A Schur complement for hard-core bosons on a strip of three triangles

The bonds ⟨ij⟩ are 1–2, 1–3, 2–3, 2–4, 3–4, 3–5, 4–5. N bosons, at most one to a site, have H = Σ [V nᵢnⱼ − t(bᵢ†bⱼ + bⱼ†bᵢ)]. Enclose the lowest eigenvalue E₀ for
  (a) N = 2; t = 3; V = −4
  (b) N = 2; t = 1; V = −4
  (c) N = 2; t = 1 on 1–3, 2–4, 3–5 and 2 elsewhere; V = 6 on 2–4, −1 on 1–3, 3–5 and 1 elsewhere

Bounds, including intermediate ones, are rounded outwards (lower ones down, upper ones up). Percentages come from the rounded numbers as printed.

(a) No off-diagonal element is positive, so by Perron–Frobenius some ground state is nonnegative and has every symmetry. Up to the site permutation (1 5)(2 4), the amplitudes (with their weights) are ψ₁ on 11000 (2), ψ₂ on 10100 (2), ψ₃ on 10010 (2), ψ₄ on 10001 (1), ψ₅ on 01100 (2), ψ₆ on 01010 (1). The weight w counts the configurations that share an amplitude. H is symmetric for the squared norm Σ wψ², and ⟨H⟩ = Σ wψ(Hψ)/Σ wψ². On the amplitudes, H acts as
  (Hψ)₁ = −4ψ₁ − 3ψ₂ − 3ψ₃ − 3ψ₅
  (Hψ)₂ = −3ψ₁ − 4ψ₂ − 3ψ₃ − 3ψ₄ − 3ψ₅
  (Hψ)₃ = −3ψ₁ − 3ψ₂ − 3ψ₄ − 3ψ₅ − 3ψ₆
  (Hψ)₄ = −6ψ₂ − 6ψ₃
  (Hψ)₅ = −3ψ₁ − 3ψ₂ − 3ψ₃ − 7ψ₅ − 3ψ₆
  (Hψ)₆ = −6ψ₃ − 6ψ₅ − 4ψ₆

Single out ψ₅, which has the lowest diagonal entry. Call its index a, and write Hₐₖ for the coefficient of ψₖ in (Hψ)ₐ. The block Q of the other amplitudes has no positive off-diagonal element. So for any positive vector u, it exceeds the diagonal matrix of the ratios dₖ = (Qu)ₖ/uₖ by a sum of squares. Eliminating those amplitudes then proves H ≥ E, if E is below every dₖ and Σₖ HₐₖHₖₐ/(dₖ − E) ≤ Hₐₐ − E. With u = (1, …, 1) the ratios are −10, −13, −12, −12, −10, and E = −16.24 passes:
  9/(−10 + 16.24) + 9/(−13 + 16.24) + 9/(−12 + 16.24) + 18/(−10 + 16.24) ≤ 9.2274 ≤ −7 + 16.24 = 9.24.

With u = (5, 6, 6, 5, 7) the ratios are −56/5, −12, −23/2, −72/5, −64/7, and E = −15.92 passes:
  9/(−56/5 + 15.92) + 9/(−12 + 15.92) + 9/(−23/2 + 15.92) + 18/(−64/7 + 15.92) ≤ 8.8949 ≤ −7 + 15.92 = 8.92.

For an upper bound, ψ = (4, 5, 5, 4, 7, 6) has Hψ = (−67, −80, −78, −60, −109, −96) and ⟨H⟩ = (−536 − 800 − 780 − 240 − 1526 − 576)/(32 + 50 + 50 + 16 + 98 + 36) = −743/47 ≤ −15.8085. Second-order perturbation theory, Hₐₐ − Σₖ HₐₖHₖₐ/(Hₖₖ − Hₐₐ), gives −7 − 3 − 3 − 9/7 − 6 ≈ −20.286, provably too low.

Hence −15.92 ≤ E₀ ≤ −15.8085, a gap of 0.94% of the trial energy's depth below the best unsymmetrized configuration (at −4). Numerically (uncertified) E₀ ≈ −15.8206, so the lower bound has 89% of the slack.

(b) Now
  (Hψ)₁ = −4ψ₁ − ψ₂ − ψ₃ − ψ₅
  (Hψ)₂ = −ψ₁ − 4ψ₂ − ψ₃ − ψ₄ − ψ₅
  (Hψ)₃ = −ψ₁ − ψ₂ − ψ₄ − ψ₅ − ψ₆
  (Hψ)₄ = −2ψ₂ − 2ψ₃
  (Hψ)₅ = −ψ₁ − ψ₂ − ψ₃ − 5ψ₅ − ψ₆
  (Hψ)₆ = −2ψ₃ − 2ψ₅ − 4ψ₆

Single out ψ₅. With u = (1, …, 1) the ratios are −6, −7, −4, −4, −6, and E = −7.92 passes:
  1/(−6 + 7.92) + 1/(−7 + 7.92) + 1/(−4 + 7.92) + 2/(−6 + 7.92) ≤ 2.9046 ≤ −5 + 7.92 = 2.92.

With u = (6, 7, 5, 4, 9) the ratios are −6, −43/7, −26/5, −6, −46/9, and E = −7.58 passes:
  1/(−6 + 7.58) + 1/(−43/7 + 7.58) + 1/(−26/5 + 7.58) + 2/(−46/9 + 7.58) ≤ 2.5590 ≤ −5 + 7.58 = 2.58.

For an upper bound, ψ = (8, 9, 6, 4, 13, 11) has Hψ = (−60, −67, −45, −30, −99, −82) and ⟨H⟩ = (−960 − 1206 − 540 − 120 − 2574 − 902)/(128 + 162 + 72 + 16 + 338 + 121) = −6302/837 ≤ −7.5292. Second-order perturbation theory gives −5 − 1 − 1 − 1/5 − 2 = −9.2, provably too low.

Hence −7.58 ≤ E₀ ≤ −7.5292, a gap of 1.4% of the trial energy's depth below the best unsymmetrized configuration (at −4). Numerically E₀ ≈ −7.5305, so the lower bound has 97% of the slack.

(c) Now
  (Hψ)₁ = ψ₁ − 2ψ₂ − ψ₃ − ψ₅
  (Hψ)₂ = −2ψ₁ − ψ₂ − 2ψ₃ − ψ₄ − 2ψ₅
  (Hψ)₃ = −ψ₁ − 2ψ₂ − 2ψ₄ − ψ₅ − 2ψ₆
  (Hψ)₄ = −2ψ₂ − 4ψ₃
  (Hψ)₅ = −ψ₁ − 2ψ₂ − ψ₃ − 2ψ₆
  (Hψ)₆ = −4ψ₃ − 4ψ₅ + 6ψ₆

Single out ψ₂. With u = (1, …, 1) the ratios are −1, −6, −4, −4, −2, and E = −7.14 passes:
  4/(−1 + 7.14) + 4/(−6 + 7.14) + 2/(−4 + 7.14) + 4/(−4 + 7.14) ≤ 6.0711 ≤ −1 + 7.14 = 6.14.

With u = (4, 8, 8, 6, 5) the ratios are −5/2, −9/2, −4, −11/3, −26/5, and E = −6.41 passes:
  4/(−5/2 + 6.41) + 4/(−9/2 + 6.41) + 2/(−4 + 6.41) + 4/(−11/3 + 6.41) ≤ 5.4053 ≤ −1 + 6.41 = 5.41.

For an upper bound, ψ = (6, 11, 11, 10, 8, 6) has Hψ = (−35, −71, −68, −66, −51, −40) and ⟨H⟩ = (−420 − 1562 − 1496 − 660 − 816 − 240)/(72 + 242 + 242 + 100 + 128 + 36) = −2597/410 ≤ −6.3341. Second-order perturbation theory gives −1 − 2 − 4 − 2 − 4 = −13, provably too low.

Hence −6.41 ≤ E₀ ≤ −6.3341, a gap of 1.4% of the trial energy's depth below the best unsymmetrized configuration (at −1). Numerically E₀ ≈ −6.3395, so the lower bound has 93% of the slack.